The anatomy of a DQG certificate for diaminoacetylene (H₂NCCNH₂), (12e, 10o)

The model geometry is C2, with these bond lengths in Å: C1–N1, C2–N2 1.35; C1–C2 1.21; N1–H1, N2–H4 1.05; N1–H2, N2–H3 0.87. Angles: N1–C1–C2 180°, C1–C2–N2 180°, H1–N1–C1 113°, H2–N1–C1 121°. Dihedrals: H1–N1–N2–H3 −90°, H2–N1–N2–H3 116°, H4–N2–N1–H1 64°. H is the Coulomb Hamiltonian of 12 electrons in the 10 natural orbitals of a ¹A CASSCF/cc-pVDZ solution, with 9 inner orbitals (5 a, 4 b) kept full. This finite model is defined by its integrals in double precision, and its lower bounds say nothing about the continuum.

Orbitals (C2 labels; main atomic weights):
1 (a): π(C–N); N 2p 87%, C 2p 8%
2 (b): π(C–N); N 2p 88%, C 2p 9%
3 (a): σ(N1–H2, N2–H3); N 2p 49%, H2/H3 1s 34%
4 (b): σ(N1–H2, N2–H3); N 2p 48%, H2/H3 1s 34%
5 (a), 6 (b): π(C1–C2); C 2p 95%
7 (a), 8 (b): π*(C1–C2); C 2p 91%
9 (b): σ*(N1–H2, N2–H3); H2/H3 1s 59%, N 2p 21%
10 (a): σ*(N1–H2, N2–H3); H2/H3 1s 58%, N 2p 20%

The determinant Φ with occupations |2222220000⟩ lies at −186.8422 hartree. E is H's lowest singlet eigenvalue, in millihartree (mEh) from there, and −E will be called the correlation energy. Which spin and symmetry blocks of the D, Q and G conditions carry the lower bound, and which squares hold its slack?

Energy bounds are rounded outwards (lower ones down, upper ones up). The gaps and percentages that follow come from the printed numbers, except the channels' shares in Φ and Ψ, which are rounded to add up to 100%.

⟨H⟩ is linear in the one- and two-electron density matrices (the moments), so its minimum under conditions that every state obeys is a lower bound, here certified in interval arithmetic. The minimizing moments are called the optimum. With annihilators a, occupations n = a†a and their total N, ⟨B†B⟩ ≥ 0 for any linear combination B of monomials aa (D), a†a† (Q) or a†a (G). The moments are spin-invariant, and obey the sum rules ⟨X(N − 12)⟩ = ⟨XS_z⟩ = 0 for X = 1 or a†a. So the 12 electrons form 21 singlet and 45 triplet pairs, and the 8 holes 10 and 18. The singlet operators are P(p,q) = (a_p↑a_q↓ + a_q↑a_p↓)/√2, P(p,p) = a_p↑a_p↓ and C(p,q) = (a†_p↑a_q↑ + a†_p↓a_q↓)/√2, and the triplets are represented by R(p,q) = a_p↑a_q↑ and M(p,q) = a†_p↑a_q↓. Each condition thus splits into a singlet and a triplet channel, which are matrices with a row for each operator.

Full CI (6,980 ¹A functions) gives a state Ψ with the leading weights |2222220000⟩ 0.940, |2222111100⟩ 0.019, |2222202000⟩ 0.013, |2222020200⟩ 0.013, |2211220011⟩ 0.0045, |2220220020⟩ 0.0012 and occupations 1.998, 1.998, 1.989, 1.989, 1.951, 1.951, 0.051, 0.051, 0.011, 0.011. Ψ proves E ≤ −92.53 and is numerically exact, so a lower bound's gap to that is its own slack. DQG gives E ≥ −98.57 in 2.4 s, a gap of 6.04 mEh, or 6.5% of the correlation energy.

The multipliers found write H − L = Σ w B†B, with L the bound and w ≥ 0 in mEh, up to the sum rules and the spin average. So in Φ the squares add up to −L = 98.57 mEh. These are the largest, with the leading terms of each normalized B (all such details are uncertified).
block | terms of B that annihilate Φ | its other terms | w | ⟨B†B⟩ in Φ | product
G singlet B | 0.63 C(5,8) − 0.62 C(6,7) + 0.19 C(1,8) + … | −0.17 C(7,6) + 0.17 C(8,5) + … | 760 | 0.055 | 41.8
G singlet B | 0.43 C(10,9) + 0.43 C(9,10) + 0.41 C(4,3) + … | −0.04 C(8,5) + 0.04 C(7,6) − 0.02 C(9,3) − 0.02 C(10,4) + 0.01 C(8,1) + … | 2436 | 0.0043 | 10.5
G singlet A | 0.54 C(3,10) + 0.53 C(4,9) − 0.23 C(10,10) + … | 0.22 C(5,5) + 0.22 C(6,6) − 0.21 C(3,3) − 0.21 C(4,4) + 0.04 C(10,3) + … | 1574 | 0.0040 | 6.30
G triplet B | 0.67 M(6,7) − 0.65 M(5,8) − 0.17 M(1,8) + … | −0.10 M(7,6) + 0.10 M(8,5) + … | 286 | 0.022 | 6.29
That is 66% of the sum.

In Ψ they add up to the gap, and the bound would be exact if every B annihilated Ψ. These are the largest there.
block | terms of B that annihilate Φ | its other terms | w | ⟨B†B⟩ in Ψ | product
G singlet B | 0.63 C(5,8) − 0.62 C(6,7) + 0.19 C(1,8) + … | −0.17 C(7,6) + 0.17 C(8,5) + … | 760 | 0.0010 | 0.760
G singlet B | 0.43 C(10,9) + 0.43 C(9,10) + 0.41 C(4,3) + … | −0.04 C(8,5) + 0.04 C(7,6) − 0.02 C(9,3) − 0.02 C(10,4) + 0.01 C(8,1) + … | 2436 | 0.00019 | 0.463
G singlet A | 0.46 C(4,9) + 0.46 C(3,10) + 0.27 C(10,10) + … | 0.24 C(4,4) − 0.24 C(5,5) + 0.24 C(3,3) − 0.24 C(6,6) + … | 1123 | 0.00037 | 0.416
G singlet A | 0.66 C(6,8) − 0.65 C(5,7) − 0.25 C(2,8) + … | −0.05 C(6,6) − 0.04 C(5,5) + 0.03 C(3,3) + 0.03 C(4,4) + 0.02 C(2,2) + … | 220 | 0.0016 | 0.352
That is 33% of the sum.

Each channel's share of those two sums, over all its squares before rounding, and the bound without it:
channel | rows | in Φ | in Ψ | E ≥ without it | factor on the gap
D singlet | 55 | 6% | 4% | −99.93 | ×1.23
D triplet | 45 | < 1% | < 1% | −98.57 | ×1.00
Q singlet | 55 | 10% | 11% | −104.21 | ×1.93
Q triplet | 45 | < 1% | 7% | −100.52 | ×1.32
G singlet | 100 | 71% | 66% | −479 | ×64.0
G triplet | 100 | 13% | 12% | −105.48 | ×2.14

Without the G singlet, the optimum violates G, for example on orbitals 3, 4 [σ(N1–H2, N2–H3)], 5 [π(C1–C2)], 8 [π*(C1–C2)] and 9, 10 [σ*(N1–H2, N2–H3)]. Take B₁ = a†₄↑a₃↑, B₂ = a†₅↓a₈↓ and B₃ = a†₉↓a₁₀↓.
rounded mean of | Ψ | optimum
B₁†B₁ = n₃↑(1−n₄↑) = n₃↑ − n₃↑n₄↑ | 0.005 | 0.148
B₂†B₂ = (1−n₅↓)n₈↓ = n₈↓ − n₅↓n₈↓ | 0.024 | 0.136
B₃†B₃ = (1−n₉↓)n₁₀↓ = n₁₀↓ − n₉↓n₁₀↓ | 0.005 | 0.123
B₁†B₂ = a†₃↑a₄↑a†₅↓a₈↓ = a†₃↑a†₅↓a₈↓a₄↑ | 0.000 | 0.113
B₁†B₃ = a†₃↑a₄↑a†₉↓a₁₀↓ = a†₃↑a†₉↓a₁₀↓a₄↑ | −0.002 | −0.156
B₂†B₃ = a†₈↓a₅↓a†₉↓a₁₀↓ = a†₈↓a†₉↓a₁₀↓a₅↓ | 0.000 | 0.150
For B = B₁ − B₂ + B₃, the last column gives ⟨B†B⟩ = 0.148 + 0.136 + 0.123 − 2×0.113 − 2×0.156 − 2×0.150 = −0.431, against 0.030 in Ψ.

Without the G triplet, the optimum violates G, for example on orbitals 9, 10 [σ*(N1–H2, N2–H3)]. Take B₁ = a†₁₀↑a₉↓ and B₂ = a†₉↑a₁₀↓.
rounded mean of | Ψ | optimum
B₁†B₁ = n₉↓(1−n₁₀↑) = n₉↓ − n₉↓n₁₀↑ | 0.0029 | −0.0008
B₂†B₂ = (1−n₉↑)n₁₀↓ = n₁₀↓ − n₉↑n₁₀↓ | 0.0029 | −0.0008
B₁†B₂ = a†₉↓a₁₀↑a†₉↑a₁₀↓ = −a†₉↑a†₉↓a₁₀↓a₁₀↑ | −0.0025 | −0.0020
The last column's −0.0008 for B₁ is already impossible, and the cross term makes it worse. For B = B₁ + B₂, ⟨B†B⟩ = −0.0008 − 0.0008 − 2×0.0020 = −0.0056, against 0.0008 in Ψ.

Without the Q singlet, the optimum violates Q, for example on orbitals 6 [π(C1–C2)] and 7 [π*(C1–C2)]. Take B₁ = a†₇↑a†₇↓ and B₂ = a†₆↑a†₆↓.
rounded mean of | Ψ | optimum
B₁†B₁ = (1−n₇↑)(1−n₇↓) = 1 − n₇↑ − n₇↓ + n₇↑n₇↓ | 0.964 | 0.961
B₂†B₂ = (1−n₆↑)(1−n₆↓) = 1 − n₆↑ − n₆↓ + n₆↑n₆↓ | 0.015 | 0.012
B₁†B₂ = a₇↓a₇↑a†₆↑a†₆↓ = a†₆↑a†₆↓a₇↓a₇↑ | −0.117 | −0.134
In the last column the cross term's size exceeds the Cauchy–Schwarz limit √(0.961×0.012) = 0.107. For B = B₁ + 6B₂, ⟨B†B⟩ = 0.961 + 36×0.012 − 12×0.134 = −0.215, against 0.100 in Ψ.

Without the Q triplet, the optimum violates Q, for example on orbitals 2 [π(C–N)], 3 [σ(N1–H2, N2–H3)], 5, 6 [π(C1–C2)] and 7, 8 [π*(C1–C2)]. Take B₁ = a†₇↑a†₈↑, B₂ = a†₅↑a†₆↑ and B₃ = a†₂↑a†₃↑.
rounded mean of | Ψ | optimum
B₁†B₁ = (1−n₇↑)(1−n₈↑) = 1 − n₇↑ − n₈↑ + n₇↑n₈↑ | 0.9532 | 0.9488
B₂†B₂ = (1−n₅↑)(1−n₆↑) = 1 − n₅↑ − n₆↑ + n₅↑n₆↑ | 0.0041 | 0.0038
B₃†B₃ = (1−n₂↑)(1−n₃↑) = 1 − n₂↑ − n₃↑ + n₂↑n₃↑ | 0.0001 | 0.0007
B₁†B₂ = a₈↑a₇↑a†₅↑a†₆↑ = a†₅↑a†₆↑a₈↑a₇↑ | −0.0553 | −0.0571
B₁†B₃ = a₈↑a₇↑a†₂↑a†₃↑ = a†₂↑a†₃↑a₈↑a₇↑ | 0.0038 | 0.0250
B₂†B₃ = a₆↑a₅↑a†₂↑a†₃↑ = a†₂↑a†₃↑a₆↑a₅↑ | −0.0002 | 0.0009
For B = B₁ + 8B₂ − 8B₃, the last column gives ⟨B†B⟩ = 0.9488 + 64×0.0038 + 64×0.0007 − 16×0.0571 − 16×0.0250 − 128×0.0009 = −0.1920, against 0.3020 in Ψ.

Without the D singlet, the optimum violates D, for example on orbitals 6 [π(C1–C2)], 7 [π*(C1–C2)] and 9 [σ*(N1–H2, N2–H3)]. Take B₁ = a₆↓a₆↑, B₂ = a₇↓a₇↑ and B₃ = a₉↓a₉↑.
rounded mean of | Ψ | optimum
B₁†B₁ = n₆↑n₆↓ | 0.9654 | 0.9655
B₂†B₂ = n₇↑n₇↓ | 0.0152 | 0.0159
B₃†B₃ = n₉↑n₉↓ | 0.0025 | 0.0033
B₁†B₂ = a†₆↑a†₆↓a₇↓a₇↑ | −0.1171 | −0.1293
B₁†B₃ = a†₆↑a†₆↓a₉↓a₉↑ | −0.0009 | −0.0020
B₂†B₃ = a†₇↑a†₇↓a₉↓a₉↑ | 0.0004 | −0.0050
For B = B₁ + 6B₂ + 4B₃, the last column gives ⟨B†B⟩ = 0.9655 + 36×0.0159 + 16×0.0033 − 12×0.1293 − 8×0.0020 − 48×0.0050 = −0.2169, against 0.1594 in Ψ.

Dropping a single symmetry block of G gives these lower bounds, and factors on the gap.
symmetry | rows | singlet | triplet
A | 50 | −136.4 (×7.26) | −102.70 (×1.68)
B | 50 | −390 (×49.3) | −104.32 (×1.95)